A wire network of five cells at flux 1/5 per square

1 1 2 2 ·
1 3 2 2 2
2 2 2 4 5

Equal digits mark the unit squares of one cell, and thin wires follow the cells' outlines. With f = 1/5 flux quanta per square, bound the lowest eigenvalue λ of (−i d/ds − a)², where a is the vector potential along a wire and junctions are Kirchhoff. In a superconductor, λ sets the Little–Parks shift of Tc.

Bounds are rounded outwards (lower ones down, upper ones up). Percentages come from the printed bounds.

From the picture's lower left corner, the junctions are at A(2, 3), B(2, 2), C(0, 1), D(1, 1), E(4, 1), F(5, 1), G(3, 0), H(4, 0). A ring of length P whose flux is δ from an integer costs at least (2πδ/P)². Share out each wire's kinetic energy among rings:

cells enclosed | wires | P | flux | level | share | share×level ≥
1 | AB AC BD′ CD | 8 | 3/5 | π²/100 | 1/4 | 0.0246
2 | AB AF BD CD CG EF EG | 16 | 8/5 | π²/400 | 1/2 | 0.0123
3 | BD BD′ | 4 | 1/5 | π²/100 | 1/4 | 0.0246
4 | EG EH GH | 4 | 1/5 | π²/100 | 1/4 | 0.0246
5 | EF EH FH | 4 | 1/5 | π²/100 | 1/4 | 0.0246
1, 2, 3, 4 | AC AF CG EF EH GH | 16 | 13/5 | π²/400 | 1/4 | 0.0061
1, 2, 3, 5 | AC AF CG EG EH FH | 18 | 13/5 | 4π²/2025 | 1/4 | 0.0048

No wire's shares may exceed 1 in all, and each wire collects share×level from every ring through it. The phase θ is for later.

wire | cells beside it | ℓ | θ = 2πf∫x dy | share used | cost per probability
AB | 1, 2 | 1 | −4π/5 | 3/4 | 0.0246 + 0.0123 = 0.0369
AC | 1 | 4 | 0 | 3/4 | 0.0246 + 0.0061 + 0.0048 = 0.0355
AF | 2 | 5 | −18π/5 | 1 | 0.0123 + 0.0061 + 0.0048 = 0.0232
BD | 2, 3 | 2 | −4π/5 | 3/4 | 0.0123 + 0.0246 = 0.0369
BD′ | 1, 3 | 2 | −2π/5 | 1/2 | 0.0246 + 0.0246 = 0.0492
CD | 1, 2 | 1 | 0 | 3/4 | 0.0246 + 0.0123 = 0.0369
CG | 2 | 4 | 0 | 1 | 0.0123 + 0.0061 + 0.0048 = 0.0232
EF | 2, 5 | 1 | 0 | 1 | 0.0123 + 0.0246 + 0.0061 = 0.0430
EG | 2, 4 | 2 | −6π/5 | 1 | 0.0123 + 0.0246 + 0.0048 = 0.0417
EH | 4, 5 | 1 | −8π/5 | 1 | 0.0246 + 0.0246 + 0.0061 + 0.0048 = 0.0601
FH | 5 | 2 | −2π | 1/2 | 0.0246 + 0.0048 = 0.0294
GH | 4 | 1 | 0 | 1/2 | 0.0246 + 0.0061 = 0.0307

The cheapest wire bounds the whole, so λ ≥ 0.0232, set by AF and CG. From above, London's trial state has constant modulus. If its phase winds (1, 2, 0, 0, 0) times around the cells, its loop currents 2πj obey Kirchhoff's equations, with lengths as resistances and winding − flux as the source:

8j₁ − 2j₂ − 2j₃ = 1 − 3/5
−2j₁ + 16j₂ − 2j₃ − 2j₄ − j₅ = 2 − 8/5
−2j₁ − 2j₂ + 4j₃ = −1/5
−2j₂ + 4j₄ − j₅ = −1/5
−j₂ − j₄ + 4j₅ = −1/5

Thus j ≈ (0.05094, 0.01887, −0.01509, −0.05535, −0.05912), and Σj×(right side) ≈ 0.053836. Times 4π², over the total length 26, this gives λ ≤ 0.08175. The windings (1, 1, 0, 0, 0) give the next-lowest value, 0.1498.

Solving on each wire gives an exact count. The levels below k² number Σ⌊kℓ/π⌋ plus the negative pivots of the Hermitian matrix with diagonal Σ cot kℓ and off-diagonals −Σexp(iθ)/sin kℓ.

Here every kℓ is below π, so only the pivots count.

k | pivots, A to H | count
0.2712 | 4.34, 3.71, 4.10, 1.17, 8.85, 2.81, 4.20, 0.0018 | 0
0.2713 | 4.34, 3.70, 4.10, 1.16, 8.85, 2.80, 4.19, −0.0083 | 1

The count gives 0.073549 ≤ λ ≤ 0.073604. The rings reach 32% of that upper bound, and London's exceeds it by 11%.

The three methods at this and other fields:

flux f | rings' bound, best shares | λ | London's bound | windings
1/20 | 0.0184 | 0.0345 to 0.0346 | 0.0356 | (0, 1, 0, 0, 0)
1/10 | 0.0163 | 0.0364 to 0.0365 | 0.0418 | (0, 1, 0, 0, 0)
1/5 | 0.0240 | 0.073549 to 0.073604 | 0.0818 | (1, 2, 0, 0, 0)
3/10 | 0.0235 | 0.0738 to 0.0739 | 0.128 | (1, 3, 0, 0, 0)
2/5 | 0.0246 | 0.121 to 0.122 | 0.258 | (1, 4, 0, 0, 0)
1/2 | 0.0385 | 0.108 to 0.109 | 0.261 | (2, 4, 0, 1, 0)